Gap of a valence-bond solid of spins 5/2 and 3

An infinite chain repeats the sites A, B, C, D, of spins 5/2, 5/2, 3, 3. H = Σhᵢ has 3P(4) + 3P(5) on AB, P(7/2) + P(9/2) + P(11/2) on BC, 4P(4) + 4P(5) + 4P(6) on CD and 4P(7/2) + 4P(9/2) + 4P(11/2) on DA, where P(J) projects two neighbours on total spin J. Bound the bulk gap Δ.

All bounds are rounded outwards (lower ones down, upper ones up). The percentage width comes from the printed bounds, as does the percentage after “at least”, which is rounded down.

The ground state Ω has n = 2, 3, 3, 3 spin-½ singlets on AB, BC, CD, DA, which caps J at 3, 5/2, 3, 5/2, and is unique by the AKLT argument. With x = Sᵢ·Sᵢ₊₁:
AB: J = 0, 1, 2, 3, 4, 5 has x = −35/4, −31/4, −23/4, −11/4, 5/4, 25/4, so h = −(4x + 35)(4x + 31)(4x + 23)(4x + 11)(8x − 55)/9676800
BC: J = 1/2, 3/2, 5/2, 7/2, 9/2, 11/2 has x = −10, −17/2, −6, −5/2, 2, 15/2, so h = (x + 10)(2x + 17)(x + 6)(8x² − 86x + 215)/151200
CD: J = 0, 1, 2, 3, 4, 5, 6 has x = −12, −11, −9, −6, −2, 3, 9, so h = (x + 12)(x + 11)(x + 9)(x + 6)(2x² − 26x + 75)/85050
DA: J = 1/2, 3/2, 5/2, 7/2, 9/2, 11/2 has x = −10, −17/2, −6, −5/2, 2, 15/2, so h = (x + 10)(2x + 17)(x + 6)(8x² − 86x + 215)/37800

Upper bounds. The single mode ΣuᵢSᵢᶻΩ is orthogonal to Ω. Sᵢᶻ raises a bond's total spin J by at most 1, so the bond costs K|uᵢ − uᵢ₊₁|², with K the product of the top J's probability, the mean squared matrix element and the first penalty. Correlations are ⟨SᵢᶻSⱼᶻ⟩ = (Sᵢ+1)(Sⱼ+1)/3 times −n/(n+2) for each bond between.
bond | J: probability | squared element | K | −n/(n+2)
AB | 0: 1/8, 1: 63/200, 2: 7/20, 3: 21/100 | 3 → 4: 20/21 | 3/5 | −1/2
BC | 1/2: 1/3, 3/2: 32/75, 5/2: 6/25 | 5/2 → 7/2: 10/7 | 12/35 | −3/5
CD | 0: 1/7, 1: 12/35, 2: 12/35, 3: 6/35 | 3 → 4: 11/7 | 264/245 | −3/5
DA | 1/2: 1/3, 3/2: 32/75, 5/2: 6/25 | 5/2 → 7/2: 10/7 | 48/35 | −3/5
For uᵢ = (−1)ⁱ a cell has energy 3324/245 and squared norm 43091/669, so Δ ≤ 0.211. Multiplying uᵢ by 1, 2, 2, 0 on A, B, C, D changes these to 4059/245 and 89433/892, so Δ ≤ 0.166. Optimizing a plane wave that alters Ω's matrix-product tensors on 1, 2 sites (41, 240 parameters, 0.1 s) gives Δ ≤ 0.150, 0.110 at a phase per cell of 0. On 1 site, waves with Sᶻ = 0, 1, 2 give 0.150, 0.150, 0.500.

On three sites the penalized spins of the two bonds overlap by 6j symbols. The lowest sectors of h₁ + h₂ with several states in which both bonds can be penalized:
sites | total spin | bond spins | overlaps | least nonzero level
ABC | 3 | 4,5 × 7/2,9/2,11/2 | [[4√11/21,19√55/462,√66/154], [2√66/63,5√330/1386,√11/462]] | 0.3600
ABC | 4 | 4,5 × 7/2,9/2,11/2 | [[4/7,25√11/154,√6006/462], [2√26/21,5√286/462,1/√924]] | (E − 1)(38416E⁴ − 307328E³ + 739704E² − 500192E + 39325) = 0, E = 0.09021
ABC | 5 | 4,5 × 7/2,9/2,11/2 | [[√26/42,25√154/462,√66/22], [√39/9,5√231/198,1/√99]] | (E − 1)(E − 4)(588E² − 2352E + 1339) = 0, E = (84 − √3039)/42
BCD | 5/2 | 7/2,9/2,11/2 × 4,5 | [[4√11/21,2√66/63], [19√55/462,5√330/1386], [√66/154,√11/462]] | (E − 1)(21609E⁴ − 216090E³ + 664195E² − 619850E + 150645) = 0, E = 0.3781
BCD | 7/2 | 7/2,9/2,11/2 × 4,5,6 | [[13√330/462,5√5/21,√1001/231], [74√3/231,43√22/924,√910/924], [√195/77,√1430/924,√14/924]] | 0.07631
BCD | 9/2 | 7/2,9/2,11/2 × 4,5,6 | [[−2√33/231,√182/21,√143/33], [47√39/462,17√154/462,4/33], [√78/22,√77/66,√2/66]] | (E − 5)(9261E⁴ − 92610E³ + 292551E² − 305130E + 95953) = 0, E = 0.5873
CDA | 5/2 | 4,5 × 7/2,9/2,11/2 | [[4√11/21,19√55/462,√66/154], [2√66/63,5√330/1386,√11/462]] | 0.9983
CDA | 7/2 | 4,5,6 × 7/2,9/2,11/2 | [[13√330/462,74√3/231,√195/77], [5√5/21,43√22/924,√1430/924], [√1001/231,√910/924,√14/924]] | 0.1925
CDA | 9/2 | 4,5,6 × 7/2,9/2,11/2 | [[−2√33/231,47√39/462,√78/22], [√182/21,17√154/462,√77/66], [√143/33,4/33,√2/66]] | 1.626
DAB | 3 | 7/2,9/2,11/2 × 4,5 | [[4√11/21,2√66/63], [19√55/462,5√330/1386], [√66/154,√11/462]] | (E − 4)(7203E⁴ − 100842E³ + 476917E² − 867790E + 451935) = 0, E = 0.8528
DAB | 4 | 7/2,9/2,11/2 × 4,5 | [[4/7,2√26/21], [25√11/154,5√286/462], [√6006/462,1/√924]] | (E − 4)(2401E⁴ − 33614E³ + 148911E² − 218834E + 39325) = 0, E = 0.2077
DAB | 5 | 7/2,9/2,11/2 × 4,5 | [[√26/42,√39/9], [25√154/462,5√231/198], [√66/22,1/√99]] | (E − 4)(E − 7)(147E² − 1029E + 1339) = 0, E = 1.728
Over all sectors, listed or not, the nonzero levels are at least 0.0902 on ABC; 0.0763 on BCD; 0.1924 on CDA; 0.2077 on DAB. As H² ≥ Σ(hᵢ + hᵢ₊₁)² − Σhᵢ², and h² is at most its largest weight times h, H² ≥ γH holds with γ, set by CD, equal to 0.0763 + 0.1924 − 4, which is not positive.

Lower bounds. Let εₘ be the least nonzero level of m consecutive terms with open ends. Terms more than 1 apart commute, so their products are ≥ 0, and ‖h‖ ≤ 4. Squaring the block and adding its translates, as Knabe did, then gives Δ ≥ (mεₘ − 4)/(m − 1), which no length below makes positive. More flexibly, a semidefinite program makes Σᵢⱼhᵢhⱼ/(m − |i − j|) − γΣhᵢ/m + Y⊗1 − 1⊗Y ≥ 0 on the block, where Y acts on the excited states of m − 1 terms, within each total spin. Over all translates Y cancels and only distant products are missing, so H² ≥ γH and Δ ≥ γ.
m | largest matrix | εₘ ≥ | its total spin and sites | unknowns in Y | γ | seconds
2 | 6 | 0.0763 | 7/2, BCD | 11 | fails (≈ −2.3) | 0.09
3 | 28 | 0.0689 | 2, ABCD | 282 | fails (≈ −0.24) | 0.5
4 | 156 | 0.0909 | 4, DABCD | 7747 | 0.0411 | 95

What mattered at m = 4. Each version of that inequality is limited by a worst block state (uncertified), whose products at distance 0, 1, … add up to about the best γ, in units of its energy. With Y = 0 it has 2, 14, 49, 35% of its energy on successive terms, whereas Y forces equal shares, on average over where the block starts.
version | % of its energy in the leading parts of h | products by distance | γ
Y = 0 | CD(4): 35, DA(7/2): 25, CD(5): 13, BC(7/2): 12, the rest: 15 | 3.554, −4.769, 0.512, 0.006 | none
no products beyond distance 1 | DA(7/2): 24, CD(4): 17, AB(4): 15, BC(7/2): 13, the rest: 31 | 3.262, −4.033 | none
full | BC(7/2): 45, AB(4): 14, DA(7/2): 14, CD(4): 13, the rest: 14 | 2.3520, −2.6462, 0.3189, 0.0164 | 0.0411

So 0.0411 ≤ Δ ≤ 0.110, a width of 63% of the upper bound. The bound from the best explicit u above is too high by at least 50%.